Ground-state bootstrap of two planar rotors with ferromagnetic coupling

The angles φⱼ have period 2π, and nⱼ = −i ∂/∂φⱼ has no cut-off. H = n₁² + n₂² + V, with
  V = −6 cos(φ₁ − φ₂) + cos 3φ₁.
Bound the ground energy E₀ on both sides.

Bounds are rounded outwards (lower ones down, upper ones up). Gaps and growth factors come from the printed numbers.

The ground state is invariant under (φ₁, φ₂) → (−φ₁, −φ₂). For an angle θ, write i[H, θ] = 2κm with [θ, m] = i, and V′ = i[m, V]. The stationarity of m sin tθ is the recursion 2κt⟨m cos tθ m⟩ = ⟨V′ sin tθ⟩ − ½κt³⟨cos tθ⟩. For instance, at t = 1:
  θ = 3φ₁: κ = 9, m = (1/3)n₁, V′ = 2 sin(φ₁ − φ₂) − sin 3φ₁
    ⟨m cos θ m⟩ = (−1 − 9⟨cos 3φ₁⟩ + 2⟨cos(2φ₁ + φ₂)⟩ − 2⟨cos(4φ₁ − φ₂)⟩ + ⟨cos 6φ₁⟩)/36
  θ = φ₁ − φ₂: κ = 2, m = 0.5n₁ − 0.5n₂, V′ = 6 sin(φ₁ − φ₂) − 1.5 sin 3φ₁
    ⟨m cos θ m⟩ = (12 − 4⟨cos(φ₁ − φ₂)⟩ − 3⟨cos(2φ₁ + φ₂)⟩ − 12⟨cos(2φ₁ − 2φ₂)⟩ + 3⟨cos(4φ₁ − φ₂)⟩)/16

For a real periodic F, H is the local energy ε = (H exp F)/exp F plus a positive form in the operators ∂ⱼ − ∂ⱼF. Take
  F = cos(φ₁ − φ₂) − 0.1 cos 3φ₁
  ∂₁F = −sin(φ₁ − φ₂) + 0.3 sin 3φ₁
  ∂₂F = sin(φ₁ − φ₂)
  ε = −1.045 − 4 cos(φ₁ − φ₂) + 0.1 cos 3φ₁ + 0.3 cos(2φ₁ + φ₂) + cos(2φ₁ − 2φ₂) − 0.3 cos(4φ₁ − φ₂) + 0.045 cos 6φ₁
A sum of squares proves ε ≥ −4.38, so E₀ ≥ −4.38. With more harmonics,
  F = 1.42 cos(φ₁ − φ₂) − 0.06 cos 3φ₁ − 0.09 cos(2φ₁ + φ₂) − 0.08 cos(2φ₁ − 2φ₂)
  ε = −2.07845 − 2.738 cos(φ₁ − φ₂) + 0.3322 cos 3φ₁ − 0.1944 cos(2φ₁ + φ₂) + 0.099 cos(φ₁ + 2φ₂) − 0.0144 cos 3φ₂ + 1.3764 cos(2φ₁ − 2φ₂) − 0.2412 cos(4φ₁ − φ₂) + 0.0162 cos 6φ₁ + 0.0324 cos(5φ₁ + φ₂) + 0.02025 cos(4φ₁ + 2φ₂) − 0.4544 cos(3φ₁ − 3φ₂) + 0.0288 cos(5φ₁ − 2φ₂) + 0.0256 cos(4φ₁ − 4φ₂)
Now ε ≥ −3.95, so E₀ ≥ −3.95.

At level L, an operator O combines products of up to L of V's exponentials, and of up to L − 1 with one nⱼ. Every state has ⟨O†O⟩ ≥ 0, and the ground state is stationary and has ⟨O†[H, O]⟩ ≥ 0 too. The least and greatest ⟨H⟩ that they allow bound E₀, by exactly checked semidefinite duals. The gap is from the lower bound to the best trial energy, relative to the zero-point energy, E₀ − min V ≈ 3.25.

L | operators | lower, from ⟨O†O⟩ alone | lower | upper | gap | seconds
1 | 7 | −4.09 | −3.98 | none | 0.070 | 0.07
2 | 23 | −3.774 | −3.7580 | −0.33 | 0.0014 | 0.2
3 | 51 | −3.7572 | −3.753612 | −2.79 | 1.8×10⁻⁵ | 1

Trial states give E₀ ≤ −3.07 (a product state) and E₀ ≤ −3.753552 (all |nⱼ| ≤ 15). With constraints left out at level 2:

restriction | lower | distance from the best trial energy grows by
no exponential multiplies an nⱼ | −3.803 | ×11
only multiples of one term's angle | −3.7607 | ×1.6
⟨O†[H, O]⟩ ≥ 0 only at level 1, stationarity kept | −3.772 | ×4.1
no new operator uses 3φ₁ | −3.795 | ×9.3
no new operator uses φ₁ − φ₂ | −3.94 | ×42

The constraints bound other means too. The last two columns are uncertified.

mean of | certified at level 2, with ⟨H⟩ ≤ the trial energy | an optimum of ⟨O†O⟩ ≥ 0 at level 1 | product state
cos(φ₁ − φ₂) | [0.7939, 0.7985] | 0.80 | 0.74
cos 3φ₁ | [−0.149, −0.130] | −0.30 | −0.32
n₁² | [0.599, 0.624] | 0.52 | 0.93
n₁n₂ | [−0.536, −0.520] | −0.38 | 0 within 10⁻⁴
n₂² | [0.545, 0.562] | 0.49 | 0.74

The harmonic approximation min V + ½Σω, with min V ≈ −7 and ω ≈ 2.45, 6, gives −2.775, which is provably too high.